The saturation field of the symmetric periodic Anderson model on the rectangular lattice

Spin-½ electrons move on an infinite two-dimensional lattice. Each site i also has a second orbital, labelled i′. The bond vectors, in the lattice basis, are of two types:
  α (chains): (1,0), with t = 1
  β (between chains): (0,1), with t = 0.3
Each site has four bonds.

  H = −Σ_bonds t T_ij + Σ_sites [(U₂/2) q_i′² − v T_ii′],

with T_ij = Σ_σ (c†_iσ c_jσ + h.c.) and q_i = n_i − 1. Here U₂ = 6 and v = 0.5. There are n = 2 electrons per site. A field adds −ω times the total Sᶻ. What is the least ω = ω_c at which the state with all spins up is a ground state?

Bounds are rounded outwards (lower ones down, upper ones up), and Lanczos's values of Δ up. Percentages come from the printed bounds.

A lower bound on ω_c. The polarized state cannot hop, and is an eigenstate of H with energy 0 per site. If one flipped spin changes H by Δ, a dilute gas of them wins for ω < −Δ. Apply S⁻_i, summed over the cells R with phase exp(ik·R) at k = (π, π). Lanczos's recursion from this state has the diagonal elements 0, 75/461, ≈0.59411, ≈0.51143, ≈0.87249 and squared couplings 9.22, ≈7.5505, ≈9.7632, ≈9.0120. Numbers marked ≈ are rounded from exact fractions, which the later steps use. Two vectors give Δ = 75/922 − √(5625/850084 + 9.22) ≤ −2.9561, and further ones −3.8906, −4.4168 and −4.7077.
A larger basis has every configuration, up to translation, that H reaches in a few steps from a flip within one site. With 148 of them, the lowest Δ is about −0.411 at k = (0, 0), −0.990 at (0, π/2), −1.308 at (0, π), −4.201 at (2π/3, 2π/3), −3.906 at (π, 0), −4.528 at (π, π/2) and −4.829 at (π, π). At k = (π, π) the proved bounds are:
steps | configurations | ω_c is at least
1 | 16 | 3.0639
2 | 44 | 4.1032
3 | 88 | 4.5861
4 | 148 | 4.8289
6 | 316 | 5.0496
9 | 688 | 5.1704
10 | 844 | 5.1907
The flip can also fall apart. A hole at k = (π, π) changes H by at most −2.6442, and a distant down electron at k = (0, 0) by at most −2.6442, so ω_c ≥ 5.2884, which is better.

An upper bound. Spread the terms of one cell of H − ωSᶻ over equivalent places in a cluster operator h, or in several (I, II, …). The whole is then a positive sum of symmetric copies of these, so if all spins up is lowest in each, it is an exact ground state. The table has the least ω for which this was proved, with each type of term's total shared equally and with the shares optimized. In equal sharing, each of several clusters counts once for every symmetric copy that it has per cell. Sites are named by position, so 10 is the site at (1,0).
row | sites | bonds | equal weights | optimized | excess over 5.2884 | seconds
(a) | 00 10; 00 01 | 1α; 1β | 8.072 | 5.289 | 0.011% | 0.1
(b) | 00 01 10 | 1α 1β | 6.346 | 5.289 | 0.011% | 0.5
(c) | 00 01 10 11 | 2α 2β | 5.289 | 5.289 | 0.011% | 6
(d) | 01 10 11 21 | 2α 1β | 6.227 | 5.289 | 0.011% | 11

Row (a), with sites numbered from 1 as listed, has bonds α 12 in I and β 12 in II. At ω = 5.29, take
  h on I = −0.249(T_11′ + T_22′)/2 − T_12 + 1.487(q_1′² + q_2′²)/2 − 4.045(Sᶻ_1 + Sᶻ_2)/2 − 2.639(Sᶻ_1′ + Sᶻ_2′)/2.
  h on II = −0.251(T_11′ + T_22′)/2 − 0.3 T_12 + 1.513(q_1′² + q_2′²)/2 − 1.245(Sᶻ_1 + Sᶻ_2)/2 − 2.651(Sᶻ_1′ + Sᶻ_2′)/2.
All spins up has −3.342 and −1.948. With Sᶻ lower by ½, 1, 3/2, … the lowest levels exceed that by about 0.0002, 0.0003, 1.26, 1.32, 2.55, 2.65, 4.67, 6.68 on I; 0.0002, 0.0002, 0.59, 1.18, 1.93, 2.53, 3.26, 3.90 on II. So ω_c ≤ 5.29. The table's 5.289 has a separate certificate, not shown, with less rounded coefficients.

Once optimized, all rows tie. Result: 5.2884 ≤ ω_c ≤ 5.289. So no larger complex can lie more than 0.0006 per flip below the best of the trial states. The upper bound comes from the separate certificate for row (a).